Ground-state bootstrap of a loop of three Josephson junctions

Superconducting islands 1 and 2 and the ground, 0, are joined by the junctions 1–0, 1–2 and 2–0. A junction of the default area, 1, has capacitance C and Josephson energy 0.5, in units of e²/2C. H = 4nᵀc⁻¹n + V, where c is the capacitance matrix in units of C, nⱼ = −i ∂/∂φⱼ counts Cooper pairs, with no cut-off, and
  V = −0.5 cos φ₁ − 0.5 cos φ₂ − 0.5 cos(φ₁ − φ₂).
Bound the ground energy E₀ on both sides.

Bounds, including derived ones, are rounded outwards (lower ones down, upper ones up). Gaps and growth factors come from the printed numbers, and keep two significant digits.

Here c = [2, −1; −1, 2], so the charging energy is (8n₁² + 8n₁n₂ + 8n₂²)/3. The ground state is invariant under (φ₁, φ₂) → (−φ₁, −φ₂) and (φ₁, φ₂) → (φ₂, φ₁). For an angle θ, write i[H, θ] = 2κm with [θ, m] = i, and V′ = i[m, V]. The stationarity of m sin tθ is the recursion 2κt⟨m cos tθ m⟩ = ⟨V′ sin tθ⟩ − ½κt³⟨cos tθ⟩. For instance, at t = 1:
  θ = φ₁: κ = 8/3, m = n₁ + 0.5n₂, V′ = 0.5 sin φ₁ + 0.25 sin φ₂ + 0.25 sin(φ₁ − φ₂)
    ⟨m cos θ m⟩ = (6 − 32⟨cos φ₁⟩ + 3⟨cos φ₂⟩ − 6⟨cos 2φ₁⟩ − 3⟨cos(φ₁ + φ₂)⟩ + 3⟨cos(φ₁ − φ₂)⟩ − 3⟨cos(2φ₁ − φ₂)⟩)/128
  θ = φ₁ − φ₂: κ = 8/3, m = 0.5n₁ − 0.5n₂, V′ = 0.25 sin φ₁ − 0.25 sin φ₂ + 0.5 sin(φ₁ − φ₂)
    ⟨m cos θ m⟩ = (6 + 3⟨cos φ₁⟩ + 3⟨cos φ₂⟩ − 32⟨cos(φ₁ − φ₂)⟩ − 3⟨cos(2φ₁ − φ₂)⟩ − 3⟨cos(φ₁ − 2φ₂)⟩ − 6⟨cos(2φ₁ − 2φ₂)⟩)/128

For a real periodic F, H is the local energy ε = (H exp F)/exp F plus a positive form in the operators ∂ⱼ − ∂ⱼF. Take
  F = 0.18 cos φ₁ + 0.18 cos φ₂ + 0.18 cos(φ₁ − φ₂)
  ∂₁F = −0.18 sin φ₁ − 0.18 sin(φ₁ − φ₂)
  ∂₂F = −0.18 sin φ₂ + 0.18 sin(φ₁ − φ₂)
  ε = −0.1296 − 0.0632 cos φ₁ − 0.0632 cos φ₂ + 0.0432 cos 2φ₁ + 0.0432 cos(φ₁ + φ₂) − 0.0632 cos(φ₁ − φ₂) + 0.0432 cos 2φ₂ + 0.0432 cos(2φ₁ − φ₂) + 0.0432 cos(φ₁ − 2φ₂) + 0.0432 cos(2φ₁ − 2φ₂)
A sum of squares proves ε ≥ −0.29, so E₀ ≥ −0.29. With more harmonics,
  F = 0.19 cos φ₁ + 0.19 cos φ₂ − 0.01 cos(φ₁ + φ₂) + 0.19 cos(φ₁ − φ₂) − 0.01 cos(2φ₁ − φ₂) − 0.01 cos(φ₁ − 2φ₂)
  ε = (−1092 − 197 cos φ₁ − 197 cos φ₂ + 361 cos 2φ₁ − 242 cos(φ₁ + φ₂) − 197 cos(φ₁ − φ₂) + 361 cos 2φ₂ + 3 cos 3φ₁ − 57 cos(2φ₁ + φ₂) − 242 cos(2φ₁ − φ₂) − 57 cos(φ₁ + 2φ₂) − 242 cos(φ₁ − 2φ₂) + 3 cos 3φ₂ − 57 cos(3φ₁ − φ₂) + 3 cos(2φ₁ + 2φ₂) + 361 cos(2φ₁ − 2φ₂) − 57 cos(φ₁ − 3φ₂) − 57 cos(3φ₁ − 2φ₂) − 57 cos(2φ₁ − 3φ₂) + 3 cos(4φ₁ − 2φ₂) + 3 cos(3φ₁ − 3φ₂) + 3 cos(2φ₁ − 4φ₂))/7500
Now ε ≥ −0.251, so E₀ ≥ −0.251.

At level L, an operator O combines products of up to L of V's exponentials, and of up to L − 1 with one nⱼ. Every state has ⟨O†O⟩ ≥ 0, and the ground state is stationary and has ⟨O†[H, O]⟩ ≥ 0 too. The least and greatest ⟨H⟩ that they allow bound E₀, by exactly checked semidefinite duals. The gap is from the lower bound to the best trial energy, relative to the energy gained from V, −E₀ ≈ 0.164.

L | operators | lower, from ⟨O†O⟩ alone | lower | upper | gap | seconds
1 | 9 | −0.306 | −0.189 | none | 0.15 | 0.08
2 | 33 | −0.1671 | −0.163633 | 0.659 | 2.5×10⁻⁴ | 0.2
3 | 75 | −0.163617 | −0.163592027 | 0.554 | 6.1×10⁻⁹ | 1

Trial states give E₀ ≤ −0.112 (a product state) and E₀ ≤ −0.163592026 (all |nⱼ| ≤ 15). The bootstrap's upper bound can't pass about 0.28, the ground energy with n shifted by (1/3, 1/3), whose commutators are the same. With constraints left out at level 2:

restriction | lower | distance from the best trial energy grows by
no exponential multiplies an nⱼ | −0.1668 | ×78
only multiples of one term's angle | −0.16376 | ×4.1
⟨O†[H, O]⟩ ≥ 0 only at level 1, stationarity kept | −0.1664 | ×69
no product of two exponentials | −0.1697 | ×150
no new operator uses φ₁ or φ₂ | −0.180 | ×400

The constraints bound other means too. The last two columns are uncertified.

mean of | certified at level 2, with ⟨H⟩ ≤ the trial energy | an optimum of ⟨O†O⟩ ≥ 0 at level 1 | product state
cos φ₁ | [0.2286, 0.2314] | 0.38 | 0.22
cos(φ₁ − φ₂) | [0.2283, 0.2315] | 0.38 | 0.048
n₁² | [0.04486, 0.04584] | 0.065 | 0.024
n₁n₂ | [−0.02300, −0.02234] | −0.032 | 0 within 10⁻⁴

O = −0.5 sin φ₁ + 0.5 sin φ₂ − sin(φ₁ − φ₂) has zero mean, ⟨O[H, O]⟩ ≤ 2.307 and ⟨O²⟩ ≥ 0.879, so E₁ − E₀ ≤ 2.625 (diagonalization gives 2.441). With a flux phase of π/2 on junction 1–2 instead, level 2 and a trial state put E₀ in [−0.13994, −0.13990], higher by at least 0.0236. With a flux phase of π on junction 1–2 instead, level 2 and a trial state put E₀ in [−0.11552, −0.11549], higher by at least 0.0480. Second-order perturbation theory gives −0.1406, which is provably too high.